Onsager's lower bound for the livermorium atom

The livermorium atom has 116 electrons and a fixed nucleus, with H = Σᵢ(−½∇ᵢ² − 116/rᵢ) + W (continuum, nonrelativistic, atomic units), where W sums 1/rᵢⱼ over 6670 pairs. Bound its lowest energy E by replacing W with a one-electron potential.

Bounds are rounded outwards (lower ones down, upper ones up). Gaps and percentages come from the printed numbers.

The Hartree–Fock determinant [Rn] 5f¹⁴ 6d¹⁰ 7s² 7p⁴ ³P gives E ≤ −44487. Its repulsion, 16352, is a spherical Hartree energy of 16981 less X = 629 for exchange and self-interaction. Dropping W leaves hydrogenic shells with 2, 8, 18, 32, 50 and 6 electrons, so E ≥ −116²(2/2 + 8/8 + 18/18 + 32/32 + 50/50 + 6/72) ≥ −68402.

Smear each electron into a unit cloud ∝ exp(−|x − xᵢ|²/s²). By Newton's theorem two clouds repel by at most 1/rᵢⱼ, and the 116 clouds minus any screening charge σ have positive Coulomb energy, a square that we drop. If σ is a sum of Gaussians with charges q and radii a,

W ≥ Σᵢu(rᵢ) − D,  u(r) = Σq erf(r/√(a² + s²))/r − 1/(√(2π)s),  D = ΣΣqq′/√(π(a² + a′²)).

The electrons are now independent, so E is at least the sum of the 116 lowest levels of −½∇² − 116/r + u, less D. One Gaussian, with q = 84.3, a = 0.19 and s = 0.049, makes u = 84.3 erf(r/√0.038501)/r − 1/(0.049√(2π)) and D = 84.3²/(0.19√(2π)) ≤ 14921.48. Sturm counts bound the levels from below, per electron: 1s² −6252.31, 2s² −1218.06, 2p⁶ −1214.50, 3s² −328.94, 3p⁶ −322.24, 3d¹⁰ −308.13, 4s² −98.64, 4p⁶ −92.20, 4d¹⁰ −78.27, 4f¹⁴ −53.97, 5s² −50.59, 5p⁶ −47.88, 5d¹⁰ −42.51, 5f¹⁴ −34.80, 6s² −33.39, 6p⁶ −32.07, 6d¹⁰ −29.47, 5g⁶ −28.36, so E ≥ −32213.94 − 14921.48 ≥ −47136.

Mean radii run from 0.013 to 3.2, so let each electron take, at each r, the allowed s that makes u largest. Each row refits the parameters (the first four rows start from the later ones), and its gap is measured from −44487.

Gaussians in σ | total charge | allowed widths | E ≥ | gap | gap/X | seconds
1 | 84.3 | 0.049 | −47136 | 2649 | 4.21 | 1
6 | 114.03 | 0.038 | −45954 | 1467 | 2.33 | 1
5 | 114.4 | 0.022, 0.085 | −45402 | 915 | 1.45 | 2
6 | 114.6 | 0.017, 0.045, 0.15 | −45249 | 762 | 1.21 | 2
1 | 83 | all | −46670 | 2183 | 3.47 | 0.7
2 | 103.2 | all | −45348 | 861 | 1.37 | 0.9
3 | 109.1 | all | −45143 | 656 | 1.04 | 2
4 | 112.4 | all | −45112 | 625 | 0.994 | 3
5 | 115.1 | all | −45102 | 615 | 0.978 | 4
6 | 115.1 | all | −45101 | 614 | 0.976 | 5

Of the first row's gap, more Gaussians alone remove 45%, free widths alone 18%, and both 77%.

With the single width 0.038, (q, a) = (0.73, 0.033), (4.7, 0.047), (11.6, 0.074), (34.3, 0.17), (40.9, 0.48), (21.8, 1.3) gives D ≤ 16141.58 and, per electron, the lower bounds 1s² −6144.49, 2s² −1144.33, 2p⁶ −1131.63, 3s² −314.33, 3p⁶ −302.66, 3d¹⁰ −276.33, 4s² −96.59, 4p⁶ −90.04, 4d¹⁰ −76.28, 4f¹⁴ −55.25, 5s² −31.93, 5p⁶ −28.92, 5d¹⁰ −23.02, 5f¹⁴ −15.11, 6s² −14.25, 6p⁶ −13.20, 6d¹⁰ −11.44, 7s² −10.99, 7p⁴ −10.85, so E ≥ −29811.66 − 16141.58 ≥ −45954.

The last row's (q, a) = (1.5, 0.012), (5.3, 0.033), (13.1, 0.079), (32.4, 0.18), (42.2, 0.49), (20.6, 1.4) gives D ≤ 16822.51 (the unrounded sum of self-energies near 74.8, 340, 867, 2327, 1450, 121 and cross terms near 255, 277, 304, 146, 24.9, 915, 1059, 514, 88.0, 2436, 1257, 217, 2955, 534, 661). At a few radii, with one term for each Gaussian and the smeared electron's self-energy last, adding the terms as rounded:

r | best s | u(r) | screened charge 116 − ru
0.01 | 0.0094 | 97 + 169 + 185 + 203 + 97 + 17 − 42 = 726 | 108.7
0.03 | 0.015 | 49 + 134 + 176 + 201 + 97 + 17 − 27 = 647 | 96.6
0.1 | 0.033 | 15.0 + 52.9 + 118.1 + 181.6 + 95.6 + 16.6 − 12.1 = 467.7 | 69.2
0.3 | 0.081 | 5.0 + 17.7 + 43.7 + 104.6 + 85.4 + 16.3 − 4.9 = 267.8 | 35.7
1 | 0.29 | 1.50 + 5.30 + 13.10 + 32.40 + 41.65 + 13.95 − 1.38 = 106.52 | 9.5
3 | 1.1 | 0.50 + 1.77 + 4.37 + 10.80 + 14.06 + 6.75 − 0.36 = 37.89 | 2.3

Its lowest levels, beside those of the bare nucleus:

subshell | electrons | −116²/2n² | level ≥ | running sum
1s | 2 | −6728 | −6015.89 | −12031.78
2s | 2 | −1682 | −1102.76 | −14237.30
2p | 6 | −1682 | −1077.45 | −20702.00
3s | 2 | −748 | −304.36 | −21310.72
3p | 6 | −748 | −290.81 | −23055.58
3d | 10 | −748 | −264.83 | −25703.88
4s | 2 | −421 | −89.79 | −25883.46
4p | 6 | −421 | −82.90 | −26380.86
4d | 10 | −421 | −69.70 | −27077.86
4f | 14 | −421 | −50.94 | −27791.02
5s | 2 | −269 | −24.10 | −27839.22
5p | 6 | −269 | −20.95 | −27964.92
5d | 10 | −269 | −15.12 | −28116.12
5f | 14 | −269 | −7.42 | −28220.00
6s | 2 | −187 | −5.15 | −28230.30
6p | 6 | −187 | −3.99 | −28254.24
6d | 10 | −187 | −2.01 | −28274.34
7s | 2 | −137 | −0.83 | −28276.00
7p | 4 | −137 | −0.56 | −28278.24

So E ≥ −28278.24 − 16822.51 ≥ −45101, and the gap of 614 is 1.4% of the upper bound's size and 3.8% of the repulsion. Deleting each Gaussian in turn, without refitting, costs 85, 516, 1598, 4325, 2398 and 169.

Evaluating each step in the determinant splits the gap (uncertified):

source | first row | last row
smearing | 952 | 266
square: clouds about their spherical mean | 562 | 341
square: that mean minus σ | 934 | 2
the rest: orbital relaxation, mesh and rounding | 201 | 5

The hole energy, u minus the potential of σ, stands in for exchange. Per electron:

orbital | ⟨r⟩ | s there | exchange | hole energy | ratio
1s | 0.013 | 0.010 | −41.1 | −62.5 | 1.5
2s | 0.054 | 0.022 | −17.6 | −30.3 | 1.7
2p | 0.045 | 0.019 | −17.5 | −33.6 | 1.9
3s | 0.13 | 0.040 | −9.40 | −16.9 | 1.8
3p | 0.12 | 0.037 | −9.28 | −17.8 | 1.9
3d | 0.11 | 0.035 | −9.17 | −18.8 | 2.1
4s | 0.27 | 0.073 | −5.20 | −9.52 | 1.8
4p | 0.27 | 0.073 | −5.05 | −9.74 | 1.9
4d | 0.26 | 0.070 | −4.81 | −9.94 | 2.1
4f | 0.24 | 0.065 | −4.47 | −10.2 | 2.3
5s | 0.52 | 0.14 | −2.82 | −5.19 | 1.8
5p | 0.53 | 0.14 | −2.67 | −5.14 | 1.9
5d | 0.56 | 0.15 | −2.36 | −4.93 | 2.1
5f | 0.62 | 0.16 | −1.83 | −4.43 | 2.4
6s | 1.1 | 0.33 | −1.18 | −2.35 | 2.0
6p | 1.1 | 0.33 | −1.05 | −2.18 | 2.1
6d | 1.4 | 0.44 | −0.755 | −1.79 | 2.4
7s | 2.7 | 0.95 | −0.313 | −0.763 | 2.4
7p | 3.2 | 1.2 | −0.248 | −0.609 | 2.5

Summed over the determinant's electrons, hole energies overshoot exchange by 43, 122, 162, 168, 82, 19 and 2.3 in shells n = 1, 2, 3, 4, 5, 6 and 7. The Thomas–Fermi energy −0.768745 × 116^(7/3) = −50449 is provably too low, and with Scott's term 116²/2 it becomes −43721, which is provably too high. The gap is 1931 times the 7p orbital's binding energy, 0.318, far too coarse for ionization energies.